The transverse-field Ising model on a 16-site fragment of the kagome lattice, at Γ = 1

With Pauli matrices on 16 sites, H = C − Γ Σ Xᵢ and C = Σ J ZᵢZⱼ over 22 bonds:
J = −1 on 1–2, 1–4, 2–4, 3–5, 4–6, 4–7, 5–6, 5–8, 6–7, 6–8, 7–9, 8–10, 8–11, 9–12, 10–11, 10–13, 11–12, 11–14, 12–14, 14–15, 14–16, 15–16
Bound the lowest energy E₀.

Bounds are rounded outwards (lower ones down, upper ones up), and the values g(b) are rounded down before they are summed. Errors come from the printed bounds.

C is least, −22, in 2 configurations, such as all up. So −22 − 16×1 = −38 ≤ E₀ ≤ −22. Give each site half of its bonds' energy, of size at most ½Σ|J|. Xᵢ anticommutes with that, so E₀ ≥ −2×√(1² + 0.5²) − 5×√(1² + 1²) − 4×√(1² + 1.5²) − 5×√(1² + 2²) ≥ −27.699.

No off-diagonal element is positive, so E₀ ≥ min Hψ/ψ over configurations, for any ψ > 0 (Barta). Take ψ = r^(C/2) with r = 0.632. If flipping site i raises C by 2bᵢ, then Hψ/ψ = Σ g(bᵢ) with g(b) = −b/2 − 0.632ᵇ, which is at least −2.16 at b = 4, −1.753 at 3, −1.4 at 2, −1.132 at 1, −1 at 0, −1.083 at −1, −1.504 at −2, −2.462 at −3, −4.269 at −4. The worst configuration at each value of C:
C | configurations | down spins of the worst | Hψ/ψ
−22 | 2 | {} | 5g(4) + 4g(3) + 5g(2) + 2g(1) ≥ −27.076
−20 | 4 | {3} | 5g(4) + 3g(3) + 5g(2) + 2g(1) + g(−1) ≥ −26.406
−18 | 24 | {1} | 4g(4) + 4g(3) + 4g(2) + 2g(1) + g(0) + g(−2) ≥ −26.02
−16 | 76 | {5} | 3g(4) + 3g(3) + 7g(2) + g(1) + g(−1) + g(−3) ≥ −26.216
−14 | 232 | {4} | 3g(4) + 3g(3) + 4g(2) + 3g(1) + 2g(0) + g(−4) ≥ −27.004
−12 | 612 | {3,4} | 3g(4) + 2g(3) + 4g(2) + 3g(1) + 2g(0) + g(−1) + g(−4) ≥ −26.334
−10 | 1384 | {4,9} | 3g(4) + 2g(3) + 3g(2) + 3g(1) + 2g(0) + g(−1) + g(−2) + g(−4) ≥ −26.438
−8 | 2700 | {4,5} | 2g(4) + 2g(3) + 4g(2) + 2g(1) + 3g(0) + g(−1) + g(−3) + g(−4) ≥ −26.504
−6 | 4620 | {4,14} | g(4) + 2g(3) + 3g(2) + 4g(1) + 4g(0) + 2g(−4) ≥ −26.932
−4 | 7020 | {3,4,8} | g(4) + g(3) + 4g(2) + 3g(1) + 3g(0) + 2g(−1) + 2g(−4) ≥ −26.613
−2 | 9192 | {4,9,14} | g(4) + 2g(3) + 2g(2) + 2g(1) + 4g(0) + 2g(−1) + g(−2) + 2g(−4) ≥ −26.938
0 | 10,692 | {4,5,14} | g(3) + 3g(2) + 3g(1) + 5g(0) + g(−1) + g(−3) + 2g(−4) ≥ −26.432
2 | 10,792 | {4,8,14} | g(2) + 6g(1) + 6g(0) + 3g(−4) ≥ −26.999
4 | 8748 | {3,4,8,14} | g(2) + 4g(1) + 6g(0) + 2g(−1) + 3g(−4) ≥ −26.901
6 | 5784 | {4,8,9,14} | 4g(1) + 6g(0) + 2g(−1) + g(−2) + 3g(−4) ≥ −27.005
8 | 2916 | {3,4,8,9,14} | 2g(1) + 6g(0) + 4g(−1) + g(−2) + 3g(−4) ≥ −26.907
10 | 738 | {3,4,8,9,13,14} | 6g(0) + 6g(−1) + g(−2) + 3g(−4) ≥ −26.809
So Barta's bound is E₀ ≥ −27.076.

The eigenvector certifies −25.45843 ≤ E₀ ≤ −25.45842. It has mean X ≈ 0.42, and weight ≈ 0.40 on the 2 minima of C. Optimized Barta and Rayleigh bounds, with sizes counted after symmetry, and errors from that upper end relative to the 3.45842 that it gains below −22:
  log ψ ∝ C (1 parameter): −27.061 (46%) and −24.461 (29%)
  a weight per bond (10 parameters, 0.1 s): −26.525 (31%) and −24.684 (22%)
  + ZᵢZⱼ at distance 2 (24 parameters, 0.7 s): −25.947 (14%) and −25.229 (6.6%)
  + all ZᵢZⱼ (50 parameters, 0.4 s): −25.762 (8.8%) and −25.375 (2.4%)
  + any function of each bᵢ (58 parameters, 2 s): −25.608 (4.3%) and −25.420 (1.1%)
Minimizing ⟨H⟩ subject only to ⟨O†O⟩ ≥ 0 needs no enumeration. It gives −25.879 (12%; 158 moments) with O spanned by 1 and single Paulis, −25.879 (12%; 359 moments) with bond ZZ too and −25.481 (0.65%; 2377 moments, 5 s) with all bond strings.

The two simple lower bounds at other fields, each retuned:
Γ | anticommutation ≥ | r | Barta ≥ | E₀ ≤
0.25 | −22.44 | 0.43 | −22.57 | −22.22
3 | −53.34 | 0.838 | −52.03 | −50.14
10 | −161.72 | 0.9499 | −161.11 | −160.57